The Hartree–Fock weight in the pentadienyl radical, from energy moments

The pentadienyl radical, C₅H₇, is the planar all-trans zigzag CH₂–CH–CH–CH–CH₂, numbered 1 to 5 in that order. Its chain bonds lie in the yz plane at ±30° to +y, with the even atoms towards +z, and all its angles are 120°. Its bonds, and their symmetric copies, are C1–C2 = 1.37, C2–C3 = 1.42 and C–H = 1.09 Å. Ĥ is the Coulomb Hamiltonian of 5 π electrons (32 more are frozen) in 5 orbitals: π₁² π₂² π₃¹ of Hartree–Fock (ROHF) in cc-pVDZ, and the 2 virtual π combinations closest to the STO-3G space. Its rounded integrals define a finite-basis problem, not the continuum one. Energies are in mEh, with totals counted from E(ROHF) = −193.351 Eh. The spin-averaged Fock levels are π₁ −445 (25% each on C2 and C4), π₂ −360 (26% each on C1 and C5), π₃ −97 (57% on C3), π₄ 272 (26% each on C2 and C4) and π₅ 390 (25% each on C2 and C4). Percentages are uncertified weights of orbitals on atoms and, below, of vectors in excitations i → a of the ROHF determinant (only the largest are listed).

ψ is the lowest of 39 ²B₁ states (in C₂v), with energy E₀. Bound w = |⟨Φ|ψ⟩|², for the ROHF determinant Φ, from its Lanczos coefficients a_k (diagonal) and b_k, which encode its energy moments, and a sharp floor under the second level. Bounds are rounded outwards. Widths are taken from the printed bounds; other table entries, intermediate steps and diagnostics use unrounded values.

As exceptions, (V/D)², the share of the variance and the share of the slack come from the printed numbers.

The second ²B₁ level (53% π₁ → π₃), rounded down, is β = 121. A verified Cholesky factorization of Ĥ − β plus a rank-one term proves that only ψ lies below it (this step needs the whole matrix, and is not timed below). So w is Φ's whole weight below 121. These are the heaviest excitations in ψ, each with the norm V and mean energy D of its part of ĤΦ, and the first-order weight (V/D)² (all uncertified):
excitation | coupling V | energy D | (V/D)² | weight in ψ
π₂ → π₄ | 58 | 426 | 0.019 | 0.035
π₁ → π₅ | 76 | 647 | 0.014 | 0.022
π₁ π₂ → π₄ π₅ | 101 | 1227 | 0.0068 | 0.016
π₂² → π₄² | 74 | 812 | 0.0083 | 0.012
π₁ π₂ → π₃ π₄ | 50 | 748 | 0.0045 | 0.0038

Their V² make up 71% of the variance, b₁² = 195.75². With a₁ = 0, Cantelli's inequality gives w ≥ 121²/(121² + 195.75²) ≈ 0.276. Next, a₂ = 665.31, so the Ritz values are 332.655 ∓ √(332.655² + 195.75²) = −53.32 and 718.63. As E₀ is below the first, averaging (Ĥ − 718.63)² in Φ gives w ≤ (195.75² + 718.63²)/771.95² ≈ 0.931 (Gauss). For the other side, the pivots of the Lanczos matrix minus β start from d₁ = −121, with d₂ = 665.31 − 121 + 195.75²/121 = 861.0. Closing the chain with a* = β + b₂²/d₂ = 121 + 291.12²/861.0 = 219.4 makes β an eigenvalue, with the levels −82.2, 121 and 845.9 (Gauss–Radau) and the lowest eigenvector (1, −0.4197, 0.4051). No spectrum with these moments has less weight below β (Chebyshev–Markov–Stieltjes), so w ≥ 1/(1 + 0.4197² + 0.4051²) ≈ 0.746.

Repeating this for 8 steps (0.5 ms to find a_k and b_k), the lowest levels also enclose E₀ (Lehmann, Ritz). The last column uses the uncertified w = 0.8903:
k | a_k | b_k | d_k | a* | E₀ ≥ | E₀ ≤ | w ≥ | w ≤ | width/(1 − w)
1 | 0 | 196 | −121 | −196 | −316.7 | 0 | 0.276 | 1 | 6.6
2 | 665 | 291 | 861 | 219 | −82.2 | −53.3 | 0.746 | 0.931 | 1.7
3 | 969 | 429 | 750 | 366 | −64.9 | −59.6 | 0.862 | 0.909 | 0.43
4 | 972 | 474 | 606 | 492 | −62.5 | −61.1 | 0.884 | 0.901 | 0.15
5 | 1006 | 540 | 515 | 687 | −62.08 | −61.60 | 0.8895 | 0.8960 | 0.059
6 | 877 | 332 | 191 | 699 | −62.03 | −61.91 | 0.8901 | 0.8921 | 0.018
7 | 802 | 267 | 103 | 812 | −62.020 | −62.007 | 0.89026 | 0.89052 | 0.0024
8 | 1070 | 402 | 258 | 749 | −62.0190 | −62.0167 | 0.890276 | 0.890327 | 0.00046

At k = 3, 60% of the slack is in the lower bound, whose spectrum puts 0.067 at 121. The true second level has 0.019, and the heaviest excited levels have 0.019 at 122 (53% π₁ → π₃), 0.035 at 421 (52% π₂ → π₄) and 0.016 at 581 (39% π₁ π₂ → π₃ π₄), uncertified. Lowering β to 29 or −25 would leave w ≥ 0.767 or 0.432. Knowing E₀ = −62.02 would give Eckart's w ≥ 121/183.02 ≈ 0.661, and Gordon's w ≤ 1/(1 + (62.02/195.75)²) ≈ 0.909, and then [0.867, 0.898] at k = 2, [0.8867, 0.8932] at k = 3 and [0.8897, 0.8913] at k = 4.

Varying C2–C3, with new orbitals each time:
C2–C3 | b₁ | a₂ | b₂ | β | w ≥ (Cantelli) | w at k = 2 | w later | heaviest excitation
1.20 Å | 198 | 754 | 415 | 194 | 0.490 | [0.783, 0.943] | [0.8971, 0.8995] at k = 5 | 5.5% π₂ → π₄
1.42 Å | 196 | 665 | 291 | 121 | 0.276 | [0.746, 0.931] | [0.8901, 0.8921] at k = 6 | 3.5% π₂ → π₄
1.60 Å | 194 | 669 | 241 | 108 | 0.236 | [0.777, 0.933] | [0.9017, 0.9031] at k = 6 | 2.5% π₁ π₂ → π₄ π₅
1.70 Å | 194 | 672 | 226 | 112 | 0.249 | [0.797, 0.933] | [0.9111, 0.9149] at k = 5 | 2.9% π₁ π₂ → π₄ π₅

So w is lower at 1.42 Å than at any other value shown.